Temple's bound by hand for the lowest Pᵉ level of charges −3, −1, +7 with masses 3, 1, ∞

Particles 1, 2 and 3 have charges −3, −1, +7 and masses 3, 1, ∞, and move in continuous space. With ħ = 1,
H = p₁²/6 + p₂²/2 − 21/r₁ − 7/r₂ + 3/r₁₂,
where r₁ and r₂ are measured from particle 3.
The Pᵉ sector has L = 1 and even parity. It has no s orbitals, so its continuum starts at E∞ = −165.375, the 2p energy of the pair (1, 3). Enclose its lowest level E₁ with a single exponential, relative to the binding energy B = E∞ − E₁.

Bounds are rounded outwards (lower ones down, upper ones up). Gaps and the final percentages come from the printed numbers.

The next level. Removing the positive term 3/r₁₂ lowers the first levels to −171.5 (2p2p), −168.09722… (2p3p), −166.90625 (2p4p) and −166.355 (2p5p). On 2p2p, 2p3p and 2p4p, r₁₂ has the matrix D ≈ [0.7195, −0.2515, −0.1050; −0.2515, 1.788, −0.5366; −0.1050, −0.5366, 3.287], and by Cauchy–Schwarz 1/r₁₂ is at least the operator that is D⁻¹ on them and 0 elsewhere (Bazley's projection). Adding 3D⁻¹ to their energies gives [−167.04701, 0.70352, 0.25709; 0.70352, −166.22178, 0.32864; 0.25709, 0.32864, −165.93170], with eigenvalues −167.453, −166.290 and −165.458. 2p5p and the higher states stay put, so, rounding down, E₂ ≥ −166.36. With no level in between, (H − E₁)(H + 166.36) ≥ 0, which is Temple's E₁ ≥ ⟨H⟩ − σ²/(−166.36 − ⟨H⟩) for a state with ⟨H⟩ < −166.36 and variance σ².

An uncorrelated function. Take φ = A exp(−31.5r₁ − 2r₂), with wⱼ = xⱼ + iyⱼ, A = w₁z₂ − z₁w₂ and θᵢ the angle at particle i:
Hφ/φ = −167.375 − 3/r₂ + 3/r₁₂.
Here ⟨1/r₂⟩ = 1 and ⟨1/r₁₂⟩ ≈ 0.996048, so ⟨H⟩ ≈ −167.375000 − 3.000000 + 2.988144 = −167.386856, which rounds up to −167.3868. Also ⟨1/r₁₂²⟩ ≈ 1.31812, ⟨1/r₂²⟩ = 4/3 and ⟨1/(r₂r₁₂)⟩ ≈ 1.31984. The covariances of 1/r₂ and 1/r₁₂ are
[0.33333, 0.32379; 0.32379, 0.32601].
Weighted by the coefficients in Hφ/φ, the diagonal gives 2.99997 + 2.93409 and the cross terms −5.82822, so σ² ≈ 0.1058. Subtracting 0.1058/1.0268 gives −167.4899 ≤ E₁ ≤ −167.3868.

A correlated function. Take φ = A exp(−31.5r₁ − 2r₂ + 0.05r₁₂):
Hφ/φ ≈ −167.37667 − 3/r₂ + 43/(15r₁₂) + 0.525 cos θ₁ + 0.1 cos θ₂.
Here ⟨1/r₂⟩ ≈ 0.97509, ⟨1/r₁₂⟩ ≈ 0.97124, ⟨cos θ₁⟩ ≈ 0.063253 and ⟨cos θ₂⟩ ≈ 0.99624, so ⟨H⟩ ≈ −167.37667 − 2.92527 + 2.78422 + 0.03321 + 0.09962 = −167.38489, which rounds up to −167.3848. The covariances of 1/r₂, 1/r₁₂, cos θ₁ and cos θ₂ are
[0.31705, 0.30821, 0.019569, −0.0033410; 0.30821, 0.31007, −2.0800e-4, −0.0032760; 0.019569, −2.0800e-4, 0.19940, −2.0800e-4; −0.0033410, −0.0032760, −2.0800e-4, 9.8707e-5].
Weighted by the coefficients in Hφ/φ, the diagonal gives 2.8535 + 2.5481 + 0.0550 + 0.0000010 and the cross terms −5.3634, so σ² ≈ 0.0932. Subtracting 0.0932/1.0248 gives −167.4758 ≤ E₁ ≤ −167.3848.

For scale, a separate calculation with 111 Hylleraas terms gives −167.3877334 ≤ E₁ ≤ −167.3877276, whose upper end gives B ≈ 2.01. These are several choices of exp(−αr₁ − βr₂ + γr₁₂), some tuned on a coarse grid:
choice | α, β, γ | E₁ ≤ | σ² | E₁ ≥ | gap/B
hydrogenic | 31.5, 3.5, 0 | −166.3114 | 8.64 | none, as ⟨H⟩ > −166.36 | –
tuned for ⟨H⟩ at γ = 0 | 31.5, 2, 0 | −167.3868 | 0.1058 | −167.4899 | 0.051
tuned for Temple at γ = 0 | 31.5, 2, 0 | −167.3868 | 0.1058 | −167.4899 | 0.051
tuned for ⟨H⟩ | 31.5, 2, 0 | −167.3868 | 0.1058 | −167.4899 | 0.051
tuned for Temple | 31.5, 2, 0.05 | −167.3848 | 0.0932 | −167.4758 | 0.045
exact cusps | 31.5, 3.5, 1.125 | −167.1229 | 27.53 | −203.3 | 18

One more term, ψ = (1 + t f) A exp(−31.5r₁ − 2r₂ + 0.05r₁₂), with t chosen for the lower bound:
f | t | E₁ ≤ | σ² | E₁ ≥ | gap/B
r₁₂ | −0.019 | −167.3860 | 0.0826 | −167.4666 | 0.040
r₁₂² | −0.0099 | −167.3862 | 0.0733 | −167.4577 | 0.036
r₁r₂ cos θ₃ | 0.021 | −167.3850 | 0.0727 | −167.4560 | 0.035
(r₁₂ − r₂) | −0.02 | −167.3849 | 0.08395 | −167.4669 | 0.041
The table leaves out f = (r₁ − r₂)², r₁r₂, r₁, r₂ and r₂², each of which removes under 3% of the lower bound's error. For f = r₁r₂ cos θ₃, in Lehmann's form, E₁ ≥ −166.36 + ‖(H + 166.36)ψ‖²/⟨ψ|H + 166.36|ψ⟩ ≈ −166.36 − (1.1436 − 1.8785t + 43.673t²)/(1.0249 + 0.012514t − 0.32956t²), which at t = 0.021 is at least −167.4560.

Measured from −167.3877276, that function's upper bound is 0.14% of B higher and its lower bound 3.4% lower, against 200% without repulsion. Bazley's small matrix itself gives E₁ ≥ −167.46, which is 3.6% lower.